An acceptor in a spherical valence band under uniaxial strain

The Luttinger parameters are γ₁ = 1 and γ₂ = γ₃ = 0.25. With spin-3/2 matrices J, in effective atomic units, H = 0.8125p² − 0.25(p·J)² − J_z² − 1/r. Enclose E, the lowest level with F_z = L_z + J_z = 3/2 and odd parity, in the 3D continuum.

Bounds are rounded outwards (lower ones down, upper ones up). Gaps and percentages come from the printed numbers.

The bands' inverse masses are 0.5 and 1.5. At p = 0 the states J_z = 3/2, 1/2, −1/2, −3/2 have energies −2.25, −0.25, −0.25 and −2.25, so the lowest edge is E₀ = −2.25. The kinetic energy is ½p·Gp for a 12×12 matrix G, whose symmetric choice has eigenvalues 0 (×4), 1.25 (×6) and 2.25 (×2). The momenta commute, so ½iε_abc J_c can be added to G_ab for free, which makes them 0.5 (×10) and 3.5 (×2).

The kinetic energy is at least 0.25p², and the sector's lowest Coulomb level has n = 2, so E ≥ −1/(2·0.5·2²) − 2.25 ≥ −2.5000. From above, the trial function r e^(−λr) with nℓ, m, spin = 2p, 0, 3/2 has ⟨H⟩ = 0.4λ² − 0.5λ − 2.25, and λ = 0.62 gives E ≤ −2.4062.

To prove E ≥ ε, show that H − ε has no negative eigenvalue. For a share t of the kinetic energy, write H − ε = [t(p² + λ²)/2 − 1/r] + W. The bracket is diagonal in the Sturmians, which are Coulomb functions with the common exponent λ and ⟨1/r⟩ = 1. Its entries are tλn − 1, with n = radial nodes + ℓ + 1, so only the first few are negative. W is a sum of squares ‖Xψ‖². Projecting each Xψ on a few Sturmians can only lower it, and leaves a finite matrix (Bazley–Fox).

Now every square is projected on n ≤ N + 1 and ℓ ≤ max ℓ + 1. The upper bound is Rayleigh–Ritz's on n ≤ N, with its own λ, and both are checked in interval arithmetic.
N | max ℓ | functions | λ | t | lower | upper | gap/binding | seconds, given λ
2 | 1 | 2 | 0.9 | 0.48 | −2.450 | −2.407 | 0.25 | 0.09
3 | 2 | 4 | 0.85 | 0.49 | −2.4315 | −2.408 | 0.14 | 0.1
4 | 3 | 10 | 1 | 0.35 | −2.4258 | −2.4215 | 0.025 | 0.1
6 | 5 | 26 | 1.2 | 0.24 | −2.42386 | −2.42348 | 0.0022 | 0.2
8 | 6 | 46 | 1.2 | 0.24 | −2.423700 | −2.423621 | 4.5e-4 | 0.1
11 | 7 | 92 | 1.5 | 0.15 | −2.4236631 | −2.4236538 | 5.4e-5 | 0.2
15 | 8 | 148 | 1.5 | 0.15 | −2.4236578 | −2.42365600 | 1.0e-5 | 0.2
21 | 9 | 280 | 2 | 0.086 | −2.42365661 | −2.42365649 | 6.9e-7 | 0.5
The binding energy obeys 0.17365649 ≤ E₀ − E ≤ 0.17365661, and relative gaps use its lower end. The earlier lower bound falls short of the best upper one by 44% (heaviest mass).

At N = 15 and ε = −2.4236578, W = ½p·(G − 0.15)p + diag(0.0049078, 2.0049078, 2.0049078, 0.0049078).

Keeping only the lowest angular momenta, at N = 15 and the same λ, with t searched afresh:
max ℓ | its weight in ψ at N = 21 (uncertified) | lower | upper
1 | 0.9540 | −2.459 | −2.408
3 | 0.0447 | −2.4248 | −2.42306
5 | 0.0012 | −2.423681 | −2.423640

The best Ritz function's moments (uncertified), with the first trial's in brackets, are ⟨1/r⟩ ≈ 0.358 (0.310), ⟨r⟩ ≈ 3.55 (4.03), ⟨p²⟩ ≈ 0.547 (0.384), ⟨J_z⟩ ≈ 1.50 (1.50) and ⟨J_z²⟩ ≈ 2.24 (2.25).

Varying the coefficient of J_z²:
coefficient of J_z² | E₀ | binding at least | at most
0 | 0 | 0.23403 | 0.23404
−0.5 | −1.125 | 0.17850 | 0.17851
−1 | −2.25 | 0.17365 | 0.17366
−2 | −4.5 | 0.17068 | 0.17069
−4 | −9 | 0.16898 | 0.16900

The sector's lowest level of H + gJ_z² is concave in g, and its slope is the mean ⟨J_z²⟩. So the chords between lower bounds at ±g and E ≤ −2.42365649 enclose that mean.
g | lower at g | lower at −g | mean ≥ | ≤
0.3 | −1.75088159 | −3.09734323 | 2.2425 | 2.2457
0.03 | −2.35632598 | −2.49099574 | 2.24435 | 2.24465
0.003 | −2.41692316 | −2.43039016 | 2.24444 | 2.24456